A quantum Hall bilayer at total filling 2/3 of the n = 2 Landau level, with bare Coulomb repulsion

Spin-polarized electrons, half in each of two infinite planes, are confined to the n = 2 Landau level, at total filling ν = 2/3, with no tunnelling. Lengths are in magnetic lengths ℓ, and energies in e²/ℓ. The pair potential is v(r) = 1/r, with transform v̂(k) = 2π/k. The level's form factor is F = 1 − x + (1/8)x², with x = k². Between the layers it is v_o = v(√(r² + d²)), for separations d = 0.4, 1.5 and 4. We bound ε, the least interaction energy per particle less the uniform mean field, in this projected model.

Bounds are rounded outwards: lower ones and their terms down, and upper ones (the trial states' energies) up. Gaps and percentages come from the printed numbers.

A particle has on average aₘ ≥ 0 partners of relative angular momentum m in its own layer, and bₘ ≥ 0 in the other. The guiding centres Rⱼ have three nonnegative structure factors s = ⟨|Σⱼσⱼ exp(ik·Rⱼ)|²⟩/N, averaged over angles. In s₊, σ = 1 and the mean density's peak is removed; in s₋, σ = ±1 by layer; and in sₓ, σ flips the layer. With [f] = ∫s f exp(−x/2) dx, x = k² and Laguerre's Lₘ(x),

aₘ = 2/3 − 2(−1)ᵐ + ([Lₘ]₊ + [Lₘ]₋)/2, bₘ = 2/3 + ([Lₘ]₊ − [Lₘ]₋)/2, [Lₘ]ₓ = (−1)ᵐ(2 − bₘ).

The last relation holds because swapping a pair's labels is, by the statistics, swapping its positions. Likewise aₘ = 0 for even m. With U_± = F²(v̂ ± v̂_o)/(8π), ε = ε₀ + ([U₊]₊ + [U₋]₋)/2, where ε₀ = −½∫(U₊ + U₋) exp(−x/2) dx = −0.40146, rounded down. Since s ≥ 0, any W ≤ U has [W] ≤ [U], and any Y ≥ 0 has [Y] ≥ 0. A certificate is a W whose moment the constraints bound from below. Interval arithmetic proves each inequality for all x > 0.

d = 0.4.
W₊ = 0.03605L₀ + 0.02235L₂ + 0.00285L₃ + 0.03235L₄ + 0.00385L₅ = 0.09745 − 0.2019x + 0.2635x²/2 − 0.17075x³/6 + 0.0516x⁴/24 − 0.00385x⁵/120 ≤ U₊
W₋ = 0.02485L₀ + 0.01515L₂ + 0.00285L₃ + 0.02185L₄ + 0.00235L₅ = 0.06705 − 0.138x + 0.1783x²/2 − 0.11375x³/6 + 0.0336x⁴/24 − 0.00235x⁵/120 ≤ U₋
Y = 0.0001L₀ ≥ 0

x | 0.5 | 1.2 | 1.3 | 2 | 2.7 | 4 | 5.7 | 7
U₊ | 0.1750 | 0.0002 | 0.0028 | 0.0693 | 0.1437 | 0.1812 | 0.0592 | 0.0020
W₊ | 0.0260 | 0.0001 | 0.0011 | 0.0264 | 0.0623 | 0.0941 | 0.0334 | 0.0016
U₋ | 0.0246 | 0.00003 | 0.0006 | 0.0191 | 0.0456 | 0.0688 | 0.0263 | 0.0010
W₋ | 0.0181 | −0.0001 | 0.0006 | 0.0178 | 0.0428 | 0.0665 | 0.0260 | −0.0010
Y | 0.0001 | 0.0001 | 0.0001 | 0.0001 | 0.0001 | 0.0001 | 0.0001 | 0.0001

So [W₊]₊ + [W₋]₋ − [Y]ₓ = 0.2812 − 0.1949ν + 0.0113b₀ + 0.0072b₂ + 0.0057a₃ + 0.0105b₄ + 0.0062a₅ + 0.0015b₅, and ε ≥ −0.40146 + 0.07563 = −0.32583.

d = 1.5.
W₊ = 0.0372L₀ − 0.00005L₁ + 0.02155L₂ + 0.0065L₃ + 0.03035L₄ + 0.00475L₅ = 0.1003 − 0.2077x + 0.27065x²/2 − 0.1754x³/6 + 0.0541x⁴/24 − 0.00475x⁵/120 ≤ U₊
W₋ = 0.0372L₀ + 0.00005L₁ + 0.02145L₂ + 0.0066L₃ + 0.03035L₄ + 0.00485L₅ = 0.1005 − 0.2084x + 0.27185x²/2 − 0.1765x³/6 + 0.0546x⁴/24 − 0.00485x⁵/120 ≤ U₋
Y = 0.0003L₀ − 0.0001L₁ + 0.0001L₂ − 0.0001L₃ + 0.0001L₄ − 0.0001L₅ = 0.0002 + 0.0003x − 0.0006x²/2 + 0.0007x³/6 − 0.0004x⁴/24 + 0.0001x⁵/120 ≥ 0

x | 0.5 | 1.2 | 2 | 2.7 | 4 | 6.1 | 6.3 | 9.3
U₊ | 0.1343 | 0.0001 | 0.0495 | 0.1027 | 0.1312 | 0.0209 | 0.0117 | 0.5223
W₊ | 0.0268 | −0.00001 | 0.0271 | 0.0647 | 0.1003 | 0.0201 | 0.0113 | 0.4675
U₋ | 0.0652 | 0.0001 | 0.0389 | 0.0866 | 0.1188 | 0.0199 | 0.0112 | 0.5117
W₋ | 0.0267 | −0.0001 | 0.0272 | 0.0648 | 0.1000 | 0.0186 | 0.0096 | 0.4635
Y | 0.0003 | 0.0003 | 0.0003 | 0.0004 | 0.0007 | 0.0013 | 0.0014 | 0.0042

So [W₊]₊ + [W₋]₋ − [Y]ₓ = 0.3092 − 0.2006ν + 0.0003b₀ + 0.0002b₂ + 0.0131a₃ + 0.0001b₄ + 0.0096a₅, and ε ≥ −0.40146 + 0.08773 = −0.31373.

d = 4.
W₊ = 0.0375L₀ + 0.0215L₂ + 0.007L₃ + 0.0305L₄ + 0.005L₅ = 0.1015 − 0.211x + 0.2755x²/2 − 0.179x³/6 + 0.0555x⁴/24 − 0.005x⁵/120 ≤ U₊
W₋ = W₊ ≤ U₋

x | 0.5 | 1.2 | 2.5 | 4 | 6.2 | 8.9 | 14.2 | 14.5
U₊ | 0.1057 | 0.0001 | 0.0818 | 0.1250 | 0.0157 | 0.3356 | 9.561 | 10.73
W₊ | 0.0269 | −0.0002 | 0.0551 | 0.1015 | 0.0136 | 0.2857 | 9.427 | 10.57
U₋ | 0.0939 | 0.0001 | 0.0815 | 0.1250 | 0.0157 | 0.3356 | 9.561 | 10.73

So [W₊]₊ + [W₋]₋ = 0.31 − 0.203ν + 0.014a₃ + 0.01a₅, and ε ≥ −0.40146 + 0.08733 = −0.31413.

Upper bounds come from Hartree–Fock states. In a coherent one every electron is in the layers' even superposition, and in a staggered one each layer has its own shifted copy of the pattern.

State | d = 0.4 | d = 1.5 | d = 4
coherent uniform occupation | −0.2261 | −0.1918 | −0.1675
coherent stripes | −0.2927 (period 6.2) | −0.2510 (period 6.2) | −0.2171 (period 6.2)
coherent triangular Wigner crystal | −0.2867 (of holes) | −0.2479 (of holes) | −0.2142 (of holes)
coherent triangular crystal of 2-particle bubbles | −0.2976 (of holes) | −0.2551 (of holes) | −0.2204 (of holes)
coherent triangular crystal of 3-particle bubbles | −0.2945 (of holes) | −0.2528 (of holes) | −0.2188 (of holes)
coherent triangular crystal of 4-particle bubbles | −0.2830 (of holes) | −0.2440 (of holes) | −0.2122 (of holes)
staggered stripes | −0.2824 (period 11.4) | −0.2707 (period 6.3) | −0.2706 (period 6.2)
staggered triangular Wigner crystal | −0.2632 | −0.2572 | −0.2560
staggered square Wigner crystal | −0.2679 | −0.2616 | −0.2599
staggered square crystal of 2-particle bubbles | −0.2769 | −0.2779 | −0.2781

Optimized lower bounds follow, first from the pair constraints up to a given m, and last with one group of them left out.

Constraints | d = 0.4 | d = 1.5 | d = 4 | Time
s ≥ 0 alone | −0.4015 | −0.4015 | −0.4015 | –
m ≤ 1 | −0.4015 | −0.4015 | −0.4015 | 0.2 s
m ≤ 3 | −0.4015 | −0.4015 | −0.4015 | 0.2 s
m ≤ 5 | −0.3255 | −0.3124 | −0.3122 | 0.2 s
m ≤ 7 | −0.3253 | −0.3101 | −0.3096 | 0.2 s
m ≤ 11 | −0.3248 | −0.3094 | −0.3090 | 0.4 s
m ≤ 15 | −0.3248 | −0.3093 | −0.3088 | 0.6 s
m ≤ 19 | −0.3248 | −0.3093 | −0.3088 | 0.7 s
m ≤ 19 without the statistics' zeros | −0.3248 | −0.3099 | −0.3095 | –
m ≤ 18 without aₘ ≥ 0 | −0.3270 | −0.3189 | −0.3189 | –
m ≤ 19 without bₘ ≥ 0 | −0.3317 | −0.3096 | −0.3088 | –
m ≤ 19 without sₓ ≥ 0 | −0.3248 | −0.3093 | −0.3088 | –

With gaps relative to the best trial energy:
At d = 0.4, −0.3248 ≤ ε ≤ −0.2976 (9.1%).
At d = 1.5, −0.3093 ≤ ε ≤ −0.2779 (11%).
At d = 4, −0.3088 ≤ ε ≤ −0.2781 (11%).

The first amplitudes at the relaxations' optima are uncertified, and 0 means under 0.0005.

m | 0 | 1 | 2 | 3 | 4 | 5 | 6 | 7
pseudopotential Vₘ in a layer | 0.506 | 0.360 | 0.373 | 0.315 | 0.337 | 0.259 | 0.226 | 0.205
d = 0.4, Vₘ across | 0.441 | 0.350 | 0.334 | 0.303 | 0.288 | 0.251 | 0.223 | 0.203
d = 0.4, aₘ | 0 | 1.27 | 0 | 0 | 0 | 0 | 0 | 2.34
d = 0.4, bₘ | 0 | 1.44 | 0 | 2.09 | 0 | 0 | 3.10 | 0
d = 1.5, Vₘ across | 0.325 | 0.290 | 0.268 | 0.249 | 0.232 | 0.215 | 0.200 | 0.187
d = 1.5, aₘ | 0 | 1.21 | 0 | 0 | 0 | 0 | 0 | 1.95
d = 1.5, bₘ | 0 | 1.44 | 0 | 2.09 | 0 | 1.02 | 1.64 | 0
d = 4, Vₘ across | 0.197 | 0.187 | 0.179 | 0.171 | 0.164 | 0.157 | 0.151 | 0.145
d = 4, aₘ | 0 | 1.24 | 0 | 0 | 0 | 0 | 0 | 1.66
d = 4, bₘ | 0 | 0.12 | 2.01 | 2.06 | 0 | 0.37 | 0.36 | 1.31